Weighted clusters for the spin-1 bilinear-biquadratic model on the square-hexagon-dodecagon lattice, J = (0.8, 1, 0.3), b = −1

Spins 1 sit on the infinite square-hexagon-dodecagon lattice (4.6.12). Its 2D cell has twelve sites (A1 to A12), and A10(−1,1) is A10 shifted by (−1,1) cells. Each cell's 18 bonds form three symmetry classes:
class 1, J₁ = 0.8: A1–A4, A2–A3, A5–A6, A7–A9, A8–A11, A10–A12 (making dimers)
class 2, J₂ = 1: A1–A2, A3–A4, A5–A11, A6–A8, A7–A10, A9–A12 (making dimers)
class 3, J₃ = 0.3: A1–A5, A2–A10(−1,1), A3–A8(0,1), A4–A9, A6–A7, A11–A12(−1,0) (making dimers)
H = Σ J [Sᵢ·Sⱼ + b (Sᵢ·Sⱼ)²] counts each bond once, with b = −1 and ħ = 1. Bound the ground-state energy per site, e.

Bounds are rounded outwards (lower ones down, upper ones up). Gaps and percentages come from the printed numbers.

Let c₁, c₂, c₃ be the means of ⟨S·S⟩ over each class and q₁, q₂, q₃ those of ⟨(S·S)²⟩ over each class. Then e = 0.4 c₁ + 0.5 c₂ + 0.15 c₃ − 0.4 q₁ − 0.5 q₂ − 0.15 q₃. One bond has S·S = −2, −1, 1 at total spin 0, 1, 2, with levels −4.8, −1.6, 0 in class 1; −6, −2, 0 in class 2; −1.8, −0.6, 0 in class 3. Term by term, e ≥ −(1/2) × 4.8 − (1/2) × 6 − (1/2) × 1.8 = −6.3000.

Any state bounds e from above. These repeat a unit along the given cell vectors, perhaps with commuting or disjoint gates on top, so that interval arithmetic can evaluate them on the infinite lattice.
optimized unit | repeated by | e ≤
twelve unentangled spins | (1,0) (0,1) | −3.15 + 10⁻⁶
three 8-site clusters | (1,0) (1,−2) | −4.1518
three 8-site clusters joined by six 3-site and three 2-site gates | (1,0) (1,−2) | −4.1554

For Anderson's cluster bound, spread one cell's total couplings, 4.8 for c₁, 6 for c₂, 1.8 for c₃, −4.8 for q₁, −6 for q₂ and −1.8 for q₃, over the matching terms in a cluster, to make an operator W. Averaged over its symmetry copies, ⟨W⟩ = 12e in the ground state, so e ≥ λ/12 for its lowest eigenvalue λ. The weights can be tuned, and other terms added with weights that cancel over equivalent places, since neither changes that average. These are five of 36 clusters tried with tuned weights, each the best trade-off of bound and simplicity in its size range, except IV, picked as a weaker contrast:
I, A1 with its three neighbours and one further site: A1, A4, A5, A2, A3
II, a class-2 bond with its four neighbours: A1, A2, A3, A4, A5, A10(−1,1)
III, a square with its four neighbours: A1, A2, A3, A4, A5, A9, A8(0,1), A10(−1,1)
IV, a class-2 bond with its four neighbours and two further sites: A1, A2, A3, A4, A5, A10(−1,1), A6, A12(−1,1)
V, a class-3 bond with its four neighbours and four further sites: A1, A5, A4, A6, A2, A11, A3, A8, A12(−1,0), A10(−1,1)

The table has certified lower bounds on e, with the number of free weights in brackets. The gap is from a row's best bound to the best trial state's energy, relative to 2.7554, that state's depth below the infinite-temperature energy −1.4.
cluster | sites | bonds by class | equal weights | tuned weights | added pair terms | added four-site terms | gap | seconds
I | 5 | 2+2+1 | −4.2513 | −4.2234 (4) | −4.2230 (6) | none free | 2.5% | 0.1
II | 6 | 2+2+2 | −4.2430 | −4.2230 (2) | none free | none free | 2.5% | 0.2
III | 8 | 2+2+4 | −4.2025 | none free | none free | none free | 1.7% | 0.1
IV | 8 | 4+2+2 | −4.7831 | −4.2155 (4) | −4.2008 (6) | none free | 1.6% | 1
V | 10 | 4+4+3 | −4.2092 | −4.1864 (6) | −4.1839 (14) | not run | 1.0% | 24
On V, tuned weights close 42% of the gap from −4.2092 and added pair terms 4.6%.

Number the sites of III from 1 to 8. Equal weights put 2.4 for c₁ on 1–4, 2–3; 3 for c₂ on 1–2, 3–4; 0.45 for c₃ on 1–5, 2–8, 3–7, 4–6; −2.4 for q₁ on 1–4, 2–3; −3 for q₂ on 1–2, 3–4; −0.45 for q₃ on 1–5, 2–8, 3–7, 4–6. For total Sᶻ = 0, 1, 2, 3, 4, W's lowest levels are −50.4295, −50.3643, −50.2449, −50.0788, −49.8930, and no other sector goes below the least of them. Interval Cholesky factorization proves W ≥ −50.4296, so e ≥ −4.2025.

The best lower bound is the table's entry for V with added pair terms, whose certificate isn't printed. So −4.1839 ≤ e ≤ −4.1554, which is 1.0054 to 1.0339 below the unentangled state's −3.15. Diagonalizing 12 sites with periods (1,0) (0,1) gives an uncertified −4.1773.
uncertified mean | optimum of cluster V | best trial state | difference × coefficient in e
c₁ | −1.1665 | −1.1485 | 0.0072
c₂ | −1.6065 | −1.6318 | −0.0127
c₃ | −0.3240 | −0.0681 | 0.0384
q₁ | 2.5493 | 2.5476 | 0.0007
q₂ | 3.2230 | 3.2867 | −0.0319
q₃ | 1.5610 | 1.3840 | 0.0266
The last column adds up to 0.0283, which differs from cluster V's gap of 0.0285 owing to rounding.

Reusing cluster III, without added terms, at other values of b gives these bounds, beside some of its uncertified means:
b | e ≥ | q₁ | q₂ | q₃
−1.75 | −6.3699 | 2.54 | 3.30 | 1.61
−1.5 | −5.6446 | 2.54 | 3.28 | 1.62
−1.25 | −4.9218 | 2.53 | 3.25 | 1.63
−0.75 | −3.4885 | 2.52 | 3.16 | 1.68
−0.5 | −2.7830 | 2.51 | 3.08 | 1.72
0 | −1.4235 | 2.42 | 2.73 | 1.84
Used as a trial state at another b, the original ground state has energy e + (0.4 q₁ + 0.5 q₂ + 0.15 q₃)(b + 1), which can't be below that row's bound. Since e ≤ −4.1554, b = −0.5 gives 0.4 q₁ + 0.5 q₂ + 0.15 q₃ ≥ (−2.7830 + 4.1554)/0.5 ≥ 2.744 and b = −1.75 gives 0.4 q₁ + 0.5 q₂ + 0.15 q₃ ≤ (−6.3699 + 4.1554)/(−0.75) ≤ 2.953.